Building the Kantorovich potential of five electrons on 9 sites of a triangular lattice

A finite lattice model has five electrons, at most one per site. Along two unit vectors at 60°, the sites are A (1,0), B (2,0), C (3,0), D (0,1), E (1,1), F (2,1), G (3,1), H (1,2), J (2,2):

   A B C
  D E F G
     H J

The Coulomb pair energy 36/r is rounded to w = 36, 21, 18, 14, 12 at squared distances r² = 1, 3, 4, 7, 9. The mean occupations are ρ = A 0.3, B 0.4, C 0.45, D 0.3, E 0.45, F 0.75, G 0.7, H 0.7, J 0.95. A plan is a mixture of configurations (lists of occupied sites) with these means, and V is the least mean repulsion of any plan. No quantum state with these occupations has less.

The pair energies are
   B  C  D  E  F  G  H  J
A 36 18 36 36 21 14 18 14
B    36 21 36 36 21 21 18
C       14 21 36 36 18 21
D          36 18 12 21 14
E             36 18 36 21
F                36 36 36
G                   21 36
H                      36

Given any potential u on the sites, call a configuration's repulsion minus its sum of u its net energy. If c is the lowest of the 126 net energies, averaging gives V ≥ c + Σ u_i ρ_i. Start from the Hartree potential Σ_{j≠i} w_ij ρ_j, rounded: u = A 101, B 123, C 118, D 92, E 130, F 143, G 116, H 120, J 112. The lowest is BDFGH, with c = 243 − 123 − 92 − 143 − 116 − 120 = −351, so V ≥ −351 + 597.55 = 246.55.

If every lowest configuration has at most k electrons in a set S, but ρ(S) > k, raising u on S by δ gains δ(ρ(S) − k), until a fuller configuration ties. Each step scans many sets for an S with a large gain. It lists the configurations that are lowest, then one that ties with them soonest and its present net energy.
1. S = EFGHJ has ρ = 3.55 but gets 3 from BDFGH. AEFGH has 4 there, at 272 − 101 − 130 − 143 − 116 − 120 = −338, so δ = 13. Now u = (101, 123, 118, 92, 143, 156, 129, 133, 125), c = −390, V ≥ 253.7.
2. S = FHJ has ρ = 2.4 but gets 2 from AEFGH, BDFGH. ACFHJ has 3 there, at 254 − 101 − 118 − 156 − 133 − 125 = −379, so δ = 11. Now u = (101, 123, 118, 92, 143, 167, 129, 144, 136), c = −412, V ≥ 258.1.
3. S = CDGJ has ρ = 2.4 but gets at most 2 from ACFHJ, AEFGH, BDFGH. CDFHJ has 3 there, at 250 − 118 − 92 − 167 − 144 − 136 = −407, so δ = 5. Now u = (101, 123, 123, 97, 143, 167, 134, 144, 141), c = −422, V ≥ 260.1.
4. S = BCFGJ has ρ = 3.25 but gets 3 from ACFHJ, BDFGH, CDFHJ. BDFGJ has 4 there, at 248 − 123 − 97 − 167 − 134 − 141 = −414, so δ = 8. Now u = (101, 131, 131, 97, 143, 175, 142, 144, 149), c = −446, V ≥ 262.1.
5. S = ADEFGHJ has ρ = 4.15 but gets 4 from ACFHJ, BDFGH, BDFGJ, BEFGJ, CDFHJ. AFGHJ has 5 there, at 268 − 101 − 175 − 142 − 144 − 149 = −443, so δ = 3. Now u = (104, 131, 131, 100, 146, 178, 145, 147, 152), c = −458, V ≥ 262.55.
6. S = ABCDEGHJ has ρ = 4.25 but gets 4 from ACFHJ, AFGHJ, BDFGH, BDFGJ, BEFGJ, CDFHJ, DEFGJ. BEGHJ has 5 there, at 264 − 131 − 146 − 145 − 147 − 152 = −457, so δ = 1. Now u = (105, 132, 132, 101, 147, 178, 146, 148, 153), c = −462, V ≥ 262.8.

The lowest configurations can now be mixed into ρ, and such a plan attains the bound:
probability | configuration | repulsion | sum of u
0.2 | ACFHJ | 18 + 21 + 18 + 14 + 36 + 18 + 21 + 36 + 36 + 36 = 254 | 716
0.15 | BEFGJ | 36 + 36 + 21 + 18 + 36 + 18 + 21 + 36 + 36 + 36 = 294 | 756
0.15 | CEGHJ | 21 + 36 + 18 + 21 + 18 + 36 + 21 + 21 + 36 + 36 = 264 | 726
0.1 | AFGHJ | 21 + 14 + 18 + 14 + 36 + 36 + 36 + 21 + 36 + 36 = 268 | 730
0.1 | BDFGJ | 21 + 36 + 21 + 18 + 18 + 12 + 14 + 36 + 36 + 36 = 248 | 710
0.1 | BEGHJ | 36 + 21 + 21 + 18 + 18 + 36 + 21 + 21 + 36 + 36 = 264 | 726
0.1 | CDFHJ | 14 + 36 + 18 + 21 + 18 + 21 + 14 + 36 + 36 + 36 = 250 | 712
0.05 | BDFGH | 21 + 36 + 21 + 21 + 18 + 12 + 21 + 36 + 36 + 21 = 243 | 705
0.05 | DEFGJ | 36 + 18 + 12 + 14 + 36 + 18 + 21 + 36 + 36 + 36 = 263 | 725
Hence V = 0.2·254 + 0.15·294 + 0.15·264 + 0.1·268 + 0.1·248 + 0.1·264 + 0.1·250 + 0.05·243 + 0.05·263 = 262.8, which is 36.23 below the mean field, Σ_{i<j} w_ij ρ_i ρ_j ≈ 299.03. Relative to that 36.23, the gap was 45% initially, 25% after step 1, 7.5% after step 3 and 0.69% after step 5.

Other starting points would have given:
trial potential | u, rounded | lowest | V ≥ | gap
zero | 0, 0, 0, 0, 0, 0, 0, 0, 0 | ACDGH | 208 | 151%
the Fermi–Amaldi potential, 4/5 of Σ_{j≠i} w_ij ρ_j | 81, 98, 95, 73, 104, 114, 93, 96, 90 | BCDGH | 244.25 | 51%
the potential of ρ less the one unit of charge nearest the site (its own first) | 76, 101, 98, 66, 110, 134, 106, 110, 110 | ACFHJ, BDFGH | 258.8 | 11%